Josephson array at offset charge 1/2 on the diamond lattice: moment bootstrap

On the infinite diamond lattice, each site has a phase θ and an integer charge n = −i∂/∂θ. A site has 4 neighbours. With ν = n − 1/2 and θ_ij = θ_i − θ_j,
H = ½ Σ ν_i² + (1/6) Σ_⟨ij⟩ ν_i ν_j − 0.05 Σ_⟨ij⟩ cos θ_ij.
Bound the ground-state energy per site, e.

Bounds and proved ranges are rounded outwards (lower ends down, upper ends up). Gaps come from the rounded bounds.

A first lower bound is an uncertainty relation. Let C + iS = 0.05 Σ_j exp i(θ − θ_j) around a site, so that C² + S² ≤ 0.04. For A = ν − i(2)S, A†A ≥ 0 reads ν² ≥ 2C − 4S². Using 2ν_i ν_j ≥ −ν_i² − ν_j², a site's energy is at least (1/6)ν² − ½C ≥ (2/3)C² − (1/6)C − 2/75, so e ≥ −89/2400. Using instead ν² ≥ 1/4 and C ≤ 0.2 gives −7/120.

Trial states give the upper bounds 0.0417 from a mean-field product with ⟨n⟩ = 0.00 to 1.00 and |⟨exp iθ⟩| = 0.00; 0.0404 from a product of clusters of 4 sites.

The bootstrap works with the moments of a large periodic lattice's ground state, which stays a ground state when averaged over the space group, complex conjugation, the global phase and (θ, ν) → (−θ, −ν). Let 1 be a neighbour of site 0, and average over the choices. Products are Weyl-ordered. Then
e = ½⟨ν²⟩ + (1/3)⟨ν₀ν₁⟩ − 0.1⟨cos(θ₀ − θ₁)⟩.
Minimizing this under constraints that the ground state obeys gives a lower bound. For any operators O, the matrix ⟨O†O′⟩ is positive (positivity), and ⟨[H, O]⟩ = 0 (stationarity). As no O can lower the energy, the matrix G(O, O′) = ½⟨O†[H, O′] + O′†[H, O]⟩ is positive too (stability). For example,
G(ν, ν) = 0.1⟨cos(θ₀ − θ₁)⟩
G(exp(iθ), exp(iθ)) = 1/2

The first rung is positivity for the operators 1, ν₀, and ν_j and exp ±iθ_0j for the 4 neighbours j of site 0. Later rungs add stationarity and stability, which grow with the moments in use, and these groups of operators (not counting any that the first rung has):
phases (17 operators): exp iθ within two steps
far (36 operators): ν and exp iθ_ij on bonds with an end within one step
two-step (36 operators): exp iθ_ik for two-step paths ijk that contain site 0
doubles (44 operators): exp 2iθ_ij on bonds at site 0, and exp ±i(θ_ji + θ_jk) for paths ijk that contain site 0
kicks (26 operators): exp iθ_i times 1, ν_i, ν_j or exp iθ_ij on the same bonds
currents (16 operators): ν_i exp ±iθ_ij there
integers: ⟨O†N(N − 1)O′⟩ is positive for phase factors O, as N = n₀ or n₀ + n_j is a whole number
Each dual certificate is checked in interval arithmetic. Its residual is controlled by a priori bounds from ⟨ν²⟩ ≤ 1.9, which holds because e is at most the energy of n = 0.

Each row keeps the earlier constraints. Where there was a choice, the first column shows the gap that each candidate would leave, and the best was taken. Gaps to 0.0404 are relative to the best trial state's gain over the state n = 0, which is 5/24 − 0.0404 ≈ 0.1679.
gap if added | added | moments | largest matrix | e ≥ | gap | seconds (other candidates excluded)
– | first rung | 7 | 14 | −0.0140 | 32% | 0.02
phases 32%, far 31%, two-step 29%, doubles 29%, kicks 27%, currents 27%, integers 12%, stationarity 32%, stability 32% | integers | 25 | 14 | 0.0199 | 12% | 0.03
phases 12%, far 10%, two-step 10%, doubles 7.7%, kicks 7.6%, currents 9.1%, stationarity 12%, stability 12% | kicks | 31 | 26 | 0.0276 | 7.6% | 0.05
phases 6.9%, far 6.3%, two-step 6.7%, doubles 7.6%, currents 7.6%, stationarity 7.6%, stability 7.6% | far | 48 | 50 | 0.0298 | 6.3% | 0.09
phases 5.8%, two-step 5.4%, doubles 6.1%, currents 5.8%, stationarity 6.3%, stability 6.3% | two-step | 109 | 86 | 0.0314 | 5.4% | 0.2
phases 5.2%, doubles 4.2%, currents 4.8%, stationarity 5.3%, stability 5.4% | doubles | 178 | 130 | 0.0334 | 4.2% | 0.5
phases 4.1%, currents 3.6%, stationarity 4.2%, stability 4.2% | currents | 183 | 146 | 0.0344 | 3.6% | 0.8
phases 3.6%, stationarity 3.6%, stability 3.6% | stationarity | 183 | 146 | 0.0344 | 3.6% | 0.7
phases 3.6%, stability 3.6% | phases | 183 | 146 | 0.0344 | 3.6% | 0.8
– | stability | 402 | 146 | 0.0344 | 3.6% | 2
The last rung has 23 stationarity equations. Its gap is 26% without integers, 5.1% without far, 4.4% without doubles, 4.2% without two-step, 4.1% without currents and still 3.6% without any one of stationarity, stability, kicks or phases.

Some optimal moments of the first and last rungs follow. They are uncertified, and quantities at an optimum use their unrounded values. Extremizing a moment on the last rung, with the energy held below the best trial state's, proves a range for it. A dash marks a first-rung moment that isn't in e.
moment | first rung | last rung | proved range
⟨ν²⟩ | 0.029 | 0.250 | 0.249 to 0.286
⟨cos(θ₀ − θ₁)⟩ | 0.26 | 0.17 | 0.03 to 0.33
⟨ν₀ν₁⟩ | −0.01 | −0.22 | −0.27 to −0.15
⟨cos(2θ₀ − 2θ₁)⟩ | – | −0.01 | −0.13 to 0.13
In all, 0.0344 ≤ e ≤ 0.0404.

With integers, kicks, far, two-step and doubles added, at other Josephson couplings:
factor | e ≥ | trial state's e | ⟨ν²⟩
1/4 | 0.04126 | 0.04159 | 0.2499 to 0.2519
1/2 | 0.0399 | 0.0414 | 0.2499 to 0.2584
2 | 0.003 | 0.037 | 0.24 to 0.46
4 | −0.089 | −0.030 | 0.24 to 0.68